O(2) quantum rotors on the stacked honeycomb lattice

Each site of the infinite stacked honeycomb lattice (honeycomb layers directly above one another) has a unit vector n with 2 components, whose squared angular momentum L² has levels l². A site has 3 in-plane bonds and 2 interlayer bonds.
H = ½ Σ L_i² − (1/3) Σ_in-plane n_i·n_j − (1/12) Σ_interlayer n_i·n_j.
Bound the ground-state energy per site, e.

Bounds are rounded outwards (lower ones down, upper ones up). Gaps come from the printed bounds.

Write the coupling as −(7/12)n·γn, where the matrix γ has 2/7 on in-plane bonds and 1/14 on interlayer bonds. Then −1 ≤ γ ≤ 1, and dropping L² gives e ≥ −7/12. Next give each bond the share |γ_ij| of its ends' kinetic energy. Its ground state is rotation invariant, and there it is |γ_ij| times the pendulum L² − (7/6) cos θ, with cos θ = n_i·n_j, which is tridiagonal on the zonal harmonics C_l, since cos θ C_l = ½(C_(l+1) + C_|l−1|). Its off-diagonal entries are negative, so putting any positive numbers in place of the C_l bounds it by the least ratio of a row's value to its C_l. Successive ratios C_l/C_(l−1) = 0.415, 0.132, 0.0656, 1, 1, … give at least −0.4844. The shares add up to ½ per site, so e ≥ −0.243.

Completing a square gives L_i² ≥ div F_i − F_i² for any tangent field F_i. For a matrix B = b(γ), let F_i be the part of (Bn)_i tangent to the sphere, and s = n_i·(Bn)_i. Then L_i² ≥ B_ii − s + s² − (Bn)_i², and s² − s ≥ −1/4. What is left of H is a quadratic form in unit vectors, which its extreme eigenvalue bounds, so
e ≥ ½ tr b − 1/8 − ½ max(b² + (7/6)γ),
with the trace taken per site and the maximum over −1 ≤ γ ≤ 1. Closed walks, with steps u = 2/7 and v = 1/14, give tr γ² = 3u² + 2v² = 25/98, tr γ⁴ = 15u⁴ + 36u²v² + 6v⁴ ≈ 0.115 and tr γ⁶ = 93u⁶ + 450u⁴v² + 270u²v⁴ + 20v⁶ ≈ 0.0665, while tr γ = tr γ³ = tr γ⁵ = 0.
b = 0.926 − 0.63γ has tr b = 0.926 and b² + (7/6)γ = 0.857476 − (7/75000)γ + 0.3969γ² ≤ 1.2545, so e ≥ −0.290.
b = 1.078 − 0.63γ − 0.298γ² has tr b ≈ 1.00198 and b² + (7/6)γ = 1.162084 − (14371/75000)γ − 0.245588γ² + 0.37548γ³ + 0.088804γ⁴ ≤ 1.1892, so e ≥ −0.219.
b = 1.085 − 0.538γ − 0.268γ² − 0.176γ³ has tr b ≈ 1.01663 and b² + (7/6)γ = 1.177225 − (119/150000)γ − 0.292116γ² − 0.093552γ³ + 0.2612γ⁴ + 0.094336γ⁵ + 0.030976γ⁶ ≤ 1.1773, so e ≥ −0.206.
The spherical model's b = √(7/6 − (7/6)γ) has tr b ≥ 1.0377 by Gauss quadrature, so e ≥ −0.190, which is the spin-wave energy less 1/8, but for rounding and the error of that quadrature.

From above, independent rotors with |ψ|² = exp(κ cos θ) have ⟨cos θ⟩ = m(κ) = I₁(κ)/I₀(κ) and energy (1/8)κm − (7/12)m². At κ = 2.1, m = 0.7135 and e ≤ −0.109. The bound from a Jastrow state, |ψ|² = exp(−1.4 × potential energy), is only −0.060.

The table collects the lower bounds, by the degree of b. Gaps to −0.109 are relative to the best trial state's |e|, 0.109.
method | e ≥ | gap | seconds
single bonds | −0.243 | 123% | –
degree 1 | −0.290 | 166% | 0.004
degree 2 | −0.219 | 101% | 0.005
degree 3 | −0.206 | 89% | 0.01
degree 5 | −0.194 | 78% | 0.02
degree 8 | −0.191 | 75% | 0.06
square root | −0.190 | 74% | 0.1
So −0.190 ≤ e ≤ −0.109. Second-order perturbation theory gives −(3/2 × 1/9 + 1/144)/2 ≈ −0.087, above a trial state. Spin waves give −7/12 + 1/2 × 1.038 ≈ −0.06, above a trial state.

With the coupling scaled, and the better lower bound's gap relative to the size of the upper bound:
factor | e ≥ (bonds) | e ≥ (square root) | e ≤ | state | gap
1/8 | −0.00528 | −0.00272 | −0.00134 | Jastrow | 103%
1/4 | −0.0206 | −0.0109 | −0.0052 | Jastrow | 110%
1/2 | −0.0757 | −0.0498 | −0.0189 | Jastrow | 163%
2 | −0.662 | −0.558 | −0.462 | product | 21%
4 | −1.604 | −1.421 | −1.313 | product | 8.2%
16 | −7.841 | −7.383 | −7.235 | product | 2.0%